A correlation in the Ising antiferromagnet on the square lattice

The infinite square lattice has a site at each integer (x,y). Bonds join sites that differ by (1,0) or (0,1). Each site has a spin + or −, and δᵢⱼ is 1 for equal spins and 0 otherwise. The Boltzmann weight has a factor (1/2)^δᵢⱼ for each bond. Up to a shift of the energy's zero, that is H = −ΣJσᵢσⱼ with βJ = −0.347. Bound ⟨δᵢⱼ⟩ on sites (0,0) and (1,0), averaged over the lattice's symmetries, in any periodic Gibbs state.

Bounds are rounded outwards (lower ones down, upper ones up), and the gaps between them come from the printed numbers.

Averaging over lattice symmetries and reversing all spins keeps a state Gibbs. In a Gibbs state any finite set of free sites has Boltzmann probabilities given its boundary (the Dobrushin–Lanford–Ruelle equations), but the boundary's distribution is unknown. So any quantity's average lies between its least and greatest conditional mean, and terms that average to zero by symmetry may be added to it first. The tables give these conditional means, with one boundary state for each distinct row of means, and in each ⟨X⟩ is the wanted average.

Let site 0 = (0,0) be free, with the boundary 1 = (1,0), 2 = (−1,0), 3 = (0,1), 4 = (0,−1). Take X = (δ₀₁ + δ₀₂ + δ₀₃ + δ₀₄)/4.
boundary | odds +:− | X
++++ | 1:16 | 1/17
+++− | 1:4 | 7/20
++−− | 1:1 | 1/2
X is least at ++++, so ⟨X⟩ ≥ 1/17. X is greatest at ++−−, so ⟨X⟩ ≤ 1/2.

Let sites 0 = (0,0) and 1 = (0,1) be free, with the boundary 2 = (1,0), 3 = (−1,0), 4 = (0,−1), 5 = (1,1), 6 = (−1,1), 7 = (0,2). Take X = δ₀₁, Y = (δ₀₂ + δ₀₃ + δ₁₅ + δ₁₆)/4 and V = (δ₀₄ + δ₁₇)/2. By symmetry ⟨X⟩ = ⟨Y⟩ and ⟨X⟩ = ⟨V⟩.
boundary | odds ++:+−:−+:−− | X | Y | V | X + (7/11)(X − Y) + (6/19)(X − V) | X − (1/3)(X − Y) − (1/6)(X − V)
++++++ | 1:16:16:64 | 65/97 | 17/97 | 17/97 | 1.141 | 0.423
+++++− | 1:4:16:16 | 17/37 | 11/37 | 25/74 | 0.601 | 0.385
++++−+ | 1:4:16:16 | 17/37 | 47/148 | 11/37 | 0.601 | 0.385
++++−− | 1:1:16:4 | 5/22 | 13/44 | 7/44 | 0.205 | 0.239
+++−−+ | 1:1:16:4 | 5/22 | 7/44 | 19/44 | 0.206 | 0.239
+++−−− | 4:1:64:4 | 8/73 | 5/73 | 5/73 | 0.1487 | 0.089
++−++− | 1:4:4:4 | 5/13 | 5/13 | 8/13 | 0.312 | 11/26
++−+−+ | 1:4:4:4 | 5/13 | 23/52 | 1/2 | 0.311 | 11/26
++−+−− | 1:1:4:1 | 2/7 | 11/28 | 1/2 | 0.150 | 0.357
++−−−+ | 1:1:4:1 | 2/7 | 2/7 | 5/7 | 0.150 | 0.357
+−++−+ | 1:4:4:4 | 5/13 | 1/2 | 5/13 | 0.311 | 11/26
+−++−− | 1:1:4:1 | 2/7 | 1/2 | 2/7 | 0.149 | 0.357
X + (7/11)(X − Y) + (6/19)(X − V) is least at +++−−−, so ⟨X⟩ ≥ 0.1487. X − (1/3)(X − Y) − (1/6)(X − V) is greatest at ++−++−, ++−+−+ and +−++−+, so ⟨X⟩ ≤ 11/26.

Using every such identity gives a linear program for the boundary states' probabilities. Each row below adds one set of free sites, which replaces any that it contains. Gaps are relative to |⟨δᵢⱼ⟩ − 1/2|, the distance from random states, which is 0.215 at the Monte Carlo estimate ⟨δᵢⱼ⟩ ≈ 0.285.
region added | unknowns | ⟨δᵢⱼ⟩ ≥ | ⟨δᵢⱼ⟩ ≤ | gap | time
each single site | 4 | 0.058 | 0.500 | 206% | 0.01 s
(0,0), (0,1) | 14 | 0.148 | 0.424 | 128% | 0.02 s
(0,0), (1,0), (0,1) | 36 | 0.184 | 0.380 | 91% | 0.06 s
(0,0), (0,1), (0,2) | 80 | 0.184 | 0.372 | 87% | 0.1 s
(0,0), (1,0), (0,1), (1,1) | 71 | 0.184 | 0.370 | 87% | 0.05 s
(1,−1), (0,0), (1,0), (2,0), (1,1) | 54 | 0.184 | 0.369 | 86% | 0.06 s
(1,−1), (0,0), (1,0), (2,0), (0,1), (1,1) | 136 | 0.211 | 0.343 | 61% | 0.4 s
(1,−1), (2,−1), (0,0), (1,0), (2,0), (0,1), (1,1) | 152 | 0.221 | 0.338 | 54% | 0.9 s
(1,−1), (0,0), (1,0), (2,0), (0,1), (1,1), (2,1), (1,2) | 304 | 0.223 | 0.333 | 51% | 6 s
(1,−1), (0,0), (1,0), (2,0), (0,1), (1,1), (2,1), (0,2), (1,2) | 1,024 | 0.233 | 0.324 | 42% | 130 s

In row 7, the range is [0.148, 0.397] from one region and its own symmetries alone, the same with identities between single sites and [0.211, 0.346] with those between pairs. The largest shifts, in total variation, that each neighbour alone can cause in a site's distribution sum to as much as 4×3/10 = 1.20, so Dobrushin's criterion does not apply. With the weight (1/2)^(δᵢⱼ) changed to w^(δᵢⱼ), row 7 gives [0.003, 0.264] at w = 1/5, [0.036, 0.295] at w = 1/3, [0.379, 0.400] at w = 2/3 and [0.441, 0.445] at w = 4/5.